Bose–Hubbard model on the chain of linked triangles at filling 3/2

Each site of the infinite chain of linked triangles (each triangle has a base AA and a tip B, and a link joins each base to the next) holds any number of bosons, n = b†b. An A site (2/3 of all) has 1 tip bond, 1 base bond and 1 link bond, and a B site has 2 tip bonds.
H = −Σ_tip K_ij − ¼ Σ_base K_ij − 0.1 Σ_link K_ij + Σ u_i, with K_ij = b_i†b_j + h.c. and u = (3/2)n(n − 1).
Bound e, the lowest energy per site at mean density ⟨n⟩ = 3/2.

Bounds and percentage ranges are rounded outwards (lower ends down, upper ends up). Gaps and other percentages come from the printed numbers.

Anderson's bound writes H as a sum of overlapping cluster Hamiltonians h, each at least its lowest level. A chemical potential handles the density: replacing u by v = u − 2n shifts e by −3. Each h conserves N = Σ n, so small N can be diagonalized (levels at or near the minimum are rounded down, to certified floors). For the tail of large N, h is bounded by a sum of one-site floors, since ±K_ij ≤ n_i + n_j.
A tip bond, from A to B, has h = −K₁₂ + (20/27)v₁ + ½v₂. On |0, 3⟩, |1, 2⟩, |2, 1⟩, |3, 0⟩ it is [3/2, −√3, 0, 0; −√3, −107/54, −2, 0; 0, −2, −47/27, −√3; 0, 0, −√3, 20/9]. For N = 0…4 the lowest levels are 0, −2.269, −3.758, −4.3512, −4.087. For whole n the floor is (10/9)n² − (97/27)n ≥ n − 128/27 on A and 0.75n² − 2.75n ≥ n − 4.5 on B, so h ≥ N − 499/54, which is at least −4.2408 from N = 5 on.
A base bond has h = −¼K₁₂ + (5/27)(v₁ + v₂). On |2, 1⟩, |3, 0⟩ (symmetrized) it is [−19/18, −¼√3; −¼√3, 5/9]. For N = 0…4 the lowest levels are 0, −0.62, −1.035, −1.1646, −1.033. For whole n the floor is (5/18)n² − (97/108)n ≥ 0.6n − 359/180 on each end, so h ≥ 0.6N − 359/90, which is at least −0.9889 from N = 5 on.
A link bond has 0.4 times the h of a base bond.
So e ≥ 3 + 2/3 × (−4.3512) + 1/3 × (−1.1646) + 1/3 × (−0.4659) ≥ −0.445.

For the star of bonds around an A site, let h be 0.4u − 0.82n at the centre, plus 0.095u − 0.12n − 0.25K for its tip neighbour, plus 0.08u − 0.12n − 0.125K for its base neighbour, plus 0.01u + 0.01n − 0.05K for its link neighbour. For N = 0…9 the lowest levels are 0, −0.92, −1.267, −1.479, −1.586, −1.618, −1.6192, −1.594, −1.542, −1.465, and none is below −1.364 from there to N = 13. For whole n the floor is 0.6n² − 1.845n ≥ 0.15n − 1.59 on the centre, 0.1425n² − 0.5125n ≥ 0.15n − 0.755 on one tip, 0.12n² − 0.365n ≥ 0.15n − 0.55 on one tip and 0.015n² − 0.055n ≥ 0.15n − 0.7 on one tip, so h ≥ 0.15N − 3.595, which is at least −1.495 from N = 14 on.
For the star of bonds around a B site, let h be 0.81u − 1.6n at the centre, plus the mean of 1.02u − 1.82n − 1.5K over its 2 tip neighbours. For N = 0…7 the lowest levels are 0, −2.37, −4.017, −5.189, −5.772, −5.784, −5.24, −4.116. For whole n the floor is 1.215n² − 4.315n ≥ 1.8n − 7.41 on the centre and 0.765n² − 2.425n ≥ 1.8n − 5.79 on each of 2 tips, so h ≥ 1.8N − 18.99, which is at least −4.59 from N = 8 on.
The stars add up to H with u replaced by u − 1.84n, so e ≥ 2.76 + 2/3 × (−1.6192) + 1/3 × (−5.784) ≥ −0.248.

Trial states bound e from above. The best Gutzwiller product of one-site states that was found has probabilities P(0), P(1), … ≈ 0.059, 0.491, 0.388, 0.059, 0.003, <0.001, … with |⟨b⟩| = 1.08 on A, and 0.057, 0.417, 0.418, 0.100, 0.008, <0.001, … with |⟨b⟩| = 1.16 on B. From its unrounded amplitudes, on-site energy 1.936 and hopping −1.933 give e ≤ 0.003. Products of clusters of 2 sites, holding 1/2 of the tip bonds and 1/2 of the link bonds, give −0.052. Matrix-product states of bond dimension 2, 4, 8 and 12 give −0.149, −0.205, −0.208 and −0.208.

In the table, a cluster's bonds first have equal weights within a class, each with its share of its ends. Then each u, n and bond gets its own weight. The chemical potential is optimized for every entry. Sectors up to the listed N (lower for a row's smaller clusters) are certified one by one, on symmetric states, which hold the lowest level by Perron–Frobenius. A double star is a bond and every bond that touches it. A star's rim is the bonds among its tips. 'With all neighbours' adds every adjacent site, and all bonds among them. A ball of radius 2 has the sites within two steps of one, and their bonds. An asterisk means that the tail's floor is reached, so a higher N could do better. Gaps from the reweighted bounds to −0.208 are relative to T = 2.04, the size of the hopping energy in the matrix-product state.
clusters | sites | N ≤ | states in the largest sector | e ≥ (equal) | e ≥ (reweighted) | gap | seconds
bonds | 2, 2, 2 | 24 | 25 | −0.442 | −0.440 | 11% | 0.4
triangles + link bonds | 3, 2 | 8 | 25 | −0.261 | −0.259 | 2.5% | 0.2
stars | 4, 3 | 13 | 560 | −0.251 | −0.245 | 1.8% | 2
stars with their rims | 4, 3 | 21 | 2024 | −0.242 | −0.233* | 1.2% | 4
triangles with all neighbours | 5 | 26 | 13755 | −0.230 | −0.226 | 0.88% | 16
double stars | 4, 5, 6 | 23 | 49140 | −0.245 | −0.228* | 0.98% | 92
bonds with all neighbours | 4, 5, 6 | 23 | 49140 | −0.232 | −0.225* | 0.83% | 48
balls of radius 2 | 7, 5 | 17 | 100947 | −0.355* | −0.224* | 0.78% | 130

For the balls of radius 2, leaving the weights of n, of u or of the bonds unoptimized gives −0.246, −0.325 or −0.232. With all weights free, also making equivalent sites agree on every P(n) up to n = 5 adds nothing visible. Thus −0.224 ≤ e ≤ −0.208, and the Gutzwiller bound is too high by 10% to 12% of T.

With the hopping scaled by s, using reweighted stars with their rims:
s | e ≥ | Gutzwiller e ≤ | its largest |⟨b⟩|
1/4 | 1.166 | 1.248 | 0.92
1/2 | 0.744 (limited by the tail) | 0.893 | 1.05
3/4 | 0.271 | 0.470 | 1.12
5/4 | −0.758 | −0.493 | 1.19
3/2 | −1.297 | −1.009 | 1.21
2 | −2.404 | −2.080 | 1.24
As e is concave in s, the true hopping energy at s = 1 is at least (−1.297 + 0.208)/0.5 = −2.178 and at most (−0.208 − 0.271)/0.25 = −1.916.